13 spin-polarized electrons in a three-dimensional parabolic dot

N = 13 spin-polarized electrons have H = Σ½(pᵢ² + rᵢ²) + ΣV(rᵢⱼ) on ℝ³, in oscillator units, with V = 10/r for each of 78 pair distances r. This is Hooke's atom with ω = 1/100 in atomic units. E is the ground-state energy.

Bounds are rounded outwards (lower ones down, upper ones up). Gaps come from the printed numbers.

Filling shells gives 1 × 1.5 + 3 × 2.5 + 6 × 3.5 + 3 × 4.5 = 43.5 for V = 0, of which 42 is internal. Keeping fractions x of the internal kinetic energy and y of the trap leaves 42√(xy).

Tangent: convexity in r² gives 1/r ≥ 3/(2 × 5.2) − r²/(2 × 5.2³). Over 78 pairs that uses 13 × 10/5.2³ = 0.92456 of the trap, so E ≥ 1.5 + 42√0.07544 + 1170/5.2, at least 238.03.

Pairs: give them 0.9 of the kinetic energy and 0.99 of the trap, as 1.8p²/13 + 0.99r²/26 + 10/r each. Its levels are certified to be at least 3.0888 in odd states. So E ≥ 1.5 + 42√(0.1 × 0.01) + 78 × 3.0888 ≥ 243.75. Giving them everything, as Hall and Post do, yields 243.89, which is better.

Onsager: centre a countercharge 13 on the centre of mass, ρ = 0, filling a ball of radius 5.15. Its potential is at least 19.5(1 − ρ²/79.5675)/5.15, and its self-energy is 101.4/5.15. Spreading each electron in a ball of radius 5.15/∛13 costs at most 0.9∛13/5.15. As field energy is positive, ΣV + 0.95175 × ½Σρᵢ² ≥ 10 × (29.534 − 5.342) up to rounding, so E ≥ 1.5 + 42√0.04825 + 241.920, at least 252.64.

From above, average the C(10, 3) determinants of least quanta at internal frequency Ω. By relative quanta q, with 1/r in units of √(Ω/2π):
q | pairs | ⟨1/r⟩ | product
1 | 701/16 | 4/3 | 58.417
3 | 235/8 | 1 | 29.375
5 | 77/16 | 5/6 | 4.010
The sum is 91.802, so the energy is 1.5 + 21(Ω + 1/Ω) + 366.237√Ω, and Ω = 0.23 gives E ≤ 273.28.

Relative to the shift 273.28 − 43.5, the gaps are 15% for the tangent, 13% for pairs and 9.0% for Onsager, so 252.64 ≤ E ≤ 273.28.

For other N:
N | free | tangent point | tangent bound | radius | Onsager | Ω | upper
6 | 16 | 4.1 | 61.59 | 4.1 | 61.80 | 0.31 | 69.34
12 | 39 | 5.05 | 207.33 | 5.05 | 218.96 | 0.23 | 237.50
14 | 48 | 5.3 | 270.40 | 5.3 | 288.38 | 0.22 | 310.96
26 | 108 | 6.45 | 776.08 | 6.45 | 856.05 | 0.18 | 903.79